Building a superpotential for a donor with a Gaussian central cell in four dimensions, one function at a time

In the continuum in four dimensions, H = −½∇² + V(r) in atomic units, with V(r) = −1/r − 2e^(−4r²). Bound the lowest level E with ℓ = 0 and with ℓ = 2 by factorizing H. Errors are relative to the binding energy.

Bounds are rounded outwards (lower ones down, upper ones up). Errors come from the printed numbers, unless stated otherwise.

For ℓ = 0 and any φ(r), let A = d/dr − 3/(2r) + φ. On reduced radial functions H = ½A†A + L, where L = V + ½(φ′ + 3φ/r − φ²), so E ≥ inf L (Barta), as A†A ≥ 0. If the solution of Au = 0 has a finite norm and energy, it gives the upper bound ⟨L⟩. Maximizing inf L is a convex problem. Of 27 candidate terms, each step adds the one that does best and can be rounded and proved in interval arithmetic, with near ties going to the shorter formula. A few of the others, picked by rank, are compared with it, using unrounded and uncertified optima. The tables give each step's bounds, L at a few radii, and the time to round and prove the lower bound. Errors are measured from the middle of the node count's interval.

1. Alone, 1/(5 + r) leaves an error of 18%. Using e^(−0.1r) instead would make it 1.2 times as large, and using 1/√r instead would make it 1.9 times as large. With φ = 5.7/(5 + r), L = −1/r + 8.55/(r(5 + r)) − 19.095/(5 + r)² − 2e^(−4r²) ≥ −0.284, tightest at r ≈ 2.4. Here u = r^(3/2) (5 + r)^(−5.7).
2. Adding r e^(−0.25r²) removes 54% of the error. That gain would be 26% as large with e^(−0.2r), 6.9% with a constant and 2.5% with 1/r. With φ = 6.3/(5 + r) − 0.15r e^(−0.25r²), L = −1/r + 9.45/(r(5 + r)) − 22.995/(5 + r)² − 0.3e^(−0.25r²) + 0.0375r²e^(−0.25r²) + 0.945r e^(−0.25r²)/(5 + r) − 0.01125r²e^(−0.5r²) − 2e^(−4r²) ≥ −0.261, tightest at r ≈ 3.5. Here u = r^(3/2) (5 + r)^(−6.3) exp(−0.3e^(−0.25r²)).
3. Adding r e^(−0.5r) removes 15% of the error. That gain would be 101% as large with r/(0.25 + r²) (a longer formula, which leaves nearly the same error), 84% with r/√(4 + r²) and 72% with 1/r. With φ = 6.5/(5 + r) − 0.17r e^(−0.25r²) − 0.04r e^(−0.5r), φ′ = −6.5/(5 + r)² + 0.085(r² − 2)e^(−0.25r²) + 0.02(r − 2)e^(−0.5r) and L ≥ −0.258, tightest at r ≈ 0.52, 1.7 and 3.7.

A validated node count gives −0.24120 < E < −0.24119.
step | lower | error | upper | error | L(0.4) | L(1.3) | L(2.5) | L(4.1) | L(8) | time
1 | −0.284 | 18% | −0.2351 | 2.5% | −0.251 | −0.209 | −0.283 | −0.245 | −0.156 | 20 ms
2 | −0.261 | 8.2% | −0.2386 | 1.1% | −0.185 | −0.233 | −0.256 | −0.257 | −0.170 | 30 ms
3 | −0.258 | 7.0% | −0.2390 | 0.91% | −0.168 | −0.243 | −0.250 | −0.254 | −0.173 | 40 ms

Refitting without one term multiplies the final unrounded error by ∞ (1/(5 + r)), 2.5 (r e^(−0.25r²)) and 1.2 (r e^(−0.5r)). At step 3 the dual optimum (uncertified), the lowest-energy distribution that these terms can't rule out, puts probabilities 0.056, 0.505 and 0.439 at r ≈ 0.527, 1.68 and 3.71. Its ⟨r⟩ ≈ 2.51 and ⟨V⟩ ≈ −0.562 compare with the true 2.72 and −0.531.

For ℓ = 2, L = V + ½(φ′ + 7φ/r − φ²).

1. Alone, 1/(20 + r) leaves an error of 11%. Using e^(−0.02r) instead would make it about the same, and using 1/√r instead would make it 1.4 times as large. With φ = 9/(20 + r), L = −1/r + 31.5/(r(20 + r)) − 45/(20 + r)² − 2e^(−4r²) ≥ −0.0454, tightest at r ≈ 11. Here u = r^(7/2) (20 + r)⁻⁹.
2. Adding r e^(−0.2r) removes 82% of the error. That gain would be 96% as large with r/(25 + r²). With φ = 12.3/(20 + r) − 0.087r e^(−0.2r), L = −1/r − 0.348e^(−0.2r) + 0.0087r e^(−0.2r) − 0.0037845r²e^(−0.4r) + 43.05/(r(20 + r)) + 1.0701r e^(−0.2r)/(20 + r) − 81.795/(20 + r)² − 2e^(−4r²) ≥ −0.04163, tightest at r ≈ 17. Here u = r^(7/2) (20 + r)^(−12.3) exp(−2.175e^(−0.2r) − 0.435r e^(−0.2r)).
3. Adding r e^(−0.02r) removes 58% of the error. That gain would be 99.9% as large with r/(2500 + r²). With φ = 8.7/(20 + r) − 0.036r e^(−0.2r) + 0.00584r e^(−0.02r), φ′ = −8.7/(20 + r)² + 0.0072(r − 5)e^(−0.2r) + 0.0001168(50 − r)e^(−0.02r) and L ≥ −0.04116, tightest at r ≈ 8.7 and 17.

A validated node count gives −0.0408164 < E < −0.0408163.
step | lower | error | upper | error | L(4) | L(9) | L(13) | L(19) | L(30) | time
1 | −0.0454 | 11% | −0.0388 | 4.9% | 0.0000 | −0.0439 | −0.0448 | −0.0397 | −0.0303 | 10 ms
2 | −0.04163 | 2.0% | −0.04069 | 0.31% | −0.01638 | −0.04149 | −0.04135 | −0.04142 | −0.03600 | 30 ms
3 | −0.04116 | 0.84% | −0.040796 | 0.050% | −0.02824 | −0.04114 | −0.04104 | −0.04110 | −0.03878 | 60 ms

At step 3 the dual optimum (uncertified), the lowest-energy distribution that these terms can't rule out, puts probabilities 0.0003, 0.4039 and 0.5958 at r ≈ 0.387, 8.55 and 17.5. Its ⟨r⟩ ≈ 13.9 and ⟨V⟩ ≈ −0.0824 compare with the true 14.0 and −0.0816.

These factorizations alone put the excitation energy between 0.197 and 0.218.